Bounds on the magnetization curve of the spin-1/2 Heisenberg antiferromagnet on the square-hexagon-dodecagon lattice, J = (1/4, 1, 1)

Spins 1/2 sit on the infinite square-hexagon-dodecagon lattice (4.6.12). Its 2D cell has twelve sites (A1 to A12), and A10(−1,1) is A10 shifted by (−1,1) cells. Each cell's 18 bonds form three symmetry classes:
class 1, J₁ = 1/4: A1–A4, A2–A3, A5–A6, A7–A9, A8–A11, A10–A12 (making dimers)
class 2, J₂ = 1: A1–A2, A3–A4, A5–A11, A6–A8, A7–A10, A9–A12 (making dimers)
class 3, J₃ = 1: A1–A5, A2–A10(−1,1), A3–A8(0,1), A4–A9, A6–A7, A11–A12(−1,0) (making dimers)
H = Σ J Sᵢ·Sⱼ − h Σ Sᶻᵢ counts each bond once, with ħ = 1. Bound the ground-state energy per site e at every h ≥ 0, and the field h* at which all spins become polarized.

Decimal bounds and ranges are rounded outwards (lower ends down, upper ends up). Gaps come from the rounded bounds.

Let c₁, c₂, c₃ be the mean of ⟨S·S⟩ over each class, and m that of ⟨Sᶻ⟩. Then e = (1/8)c₁ + (1/2)c₂ + (1/2)c₃ − hm. A piece with total spin T has Tᶻ ≤ T, so any rising line under its levels, plotted against T, is an operator inequality in Tᶻ. Averaged over the piece's symmetry copies, it holds for these means in any state. S₁, S₂, … are a piece's spins as listed, and a sum of spins shares its letter with its quantum number.

The bond A1–A4 has levels −3/4, 1/4 at T = 0, 1, so c₁ ≥ max[−3/4, 2m − 3/4].
The bond A1–A2 likewise gives c₂ ≥ max[−3/4, 2m − 3/4].
The bond A1–A5 likewise gives c₃ ≥ max[−3/4, 2m − 3/4].
(a) On the two-arm star {A1, A2, A5}, K = S₂+S₃ and T = S₁+K give S₁·K = (1/2)T(T+1) − (1/2)K(K+1) − 3/8. Its lowest level for each T is −1, 1/2 at T = 1/2, 3/2, and Tᶻ averages to 3m. So
  c₂ + c₃ ≥ max[−1, (9/2)m − 7/4].
(b) On the three-arm star {A1, A2, A4, A5}, K = S₂+S₃+S₄ and T = S₁+K give S₁·K = (1/2)T(T+1) − (1/2)K(K+1) − 3/8. Its lowest level for each T is −3/4, −5/4, 3/4 at T = 0, 1, 2, and Tᶻ averages to 4m. So
  c₁ + c₂ + c₃ ≥ max[−5/4, 8m − 13/4].

Minimizing e under these, with c₁ ≤ 1/4, c₂ ≤ 1/4, c₃ ≤ 1/4 and |m| ≤ 1/2, gives a broken line:
h | optimal c₁, c₂, c₃ | optimal m | e ≥
0 to 3/2 | −1/4, −1/2, −1/2 | 1/8 | −17/32 − (1/8)h
3/2 to 9/4 | −5/12, −5/12, −5/12 | 1/6 | −15/32 − (1/6)h
above 9/4 | 1/4, 1/4, 1/4 | 1/2 | 9/32 − (1/2)h
As e is concave in h, and its slope is at least −1/2, only the corners need proof, each by a positive combination of the inequalities:
  h = 0: e = (3/8)(c₂ + c₃) + (1/8)(c₁ + c₂ + c₃) ≥ −3/8 − 5/32 = −17/32
  h = 3/2: e = (3/8)(c₂ − 2m) + (3/8)(c₃ − 2m) + (1/8)(c₁ + c₂ + c₃) ≥ −9/32 − 9/32 − 5/32 = −23/32
  h = 9/4: e = (1/8)(c₁ − 2m) + (1/2)(c₂ − 2m) + (1/2)(c₃ − 2m) ≥ −3/32 − 3/8 − 3/8 = −27/32

Trial states give upper bounds. In the cone state the spins have azimuth 0° at A1, 180° at A2, 0° at A3, 180° at A4, 180° at A5, 0° at A6, 180° at A7, 180° at A8, 0° at A9, 0° at A10, 0° at A11, 180° at A12 in every cell, and one polar angle θ. So e ≤ −(9/32) sin²θ + (9/32) cos²θ − (1/2)h cos θ, which is least at cos θ = (4/9)h, up to 1.
State 1 has each class-2 bond at its lowest level with T = Tᶻ = 0: c₁ = 0, c₂ = −3/4, c₃ = 0 and m = 0, so e ≤ −3/8.
State 2 has all spins up: c₁ = 1/4, c₂ = 1/4, c₃ = 1/4 and m = 1/2, so e ≤ 9/32 − (1/2)h.

The pieces are added one at a time below. Gaps are relative to 0.375, the size of the trial energy at h = 0. The last column is what the inequalities allow once e is at most the trial energy, before that is rounded.
h | e ≥ from bonds | with (a) | with (b) | e ≤ | gap | m over its saturated value
0 | −0.844 | −0.594 | −0.532 | −0.375 (state 1) | 42% | ≤ 0.42
0.5 | −0.844 | −0.625 | −0.594 | −0.375 (state 1) | 58% | ≤ 0.54
1 | −0.844 | −0.688 | −0.657 | −0.392 (cone) | 71% | ≤ 0.73
1.5 | −0.844 | −0.750 | −0.719 | −0.531 (cone) | 50% | ≤ 0.84
2 | −0.844 | −0.813 | −0.803 | −0.725 (cone) | 21% | 0.19 to 0.95

Above h = 9/4 the lower bound equals the polarized state's energy, so h* ≤ 9/4 = 2.25. The cone is lower than that state up to h = 9/4. So h* = 9/4 exactly.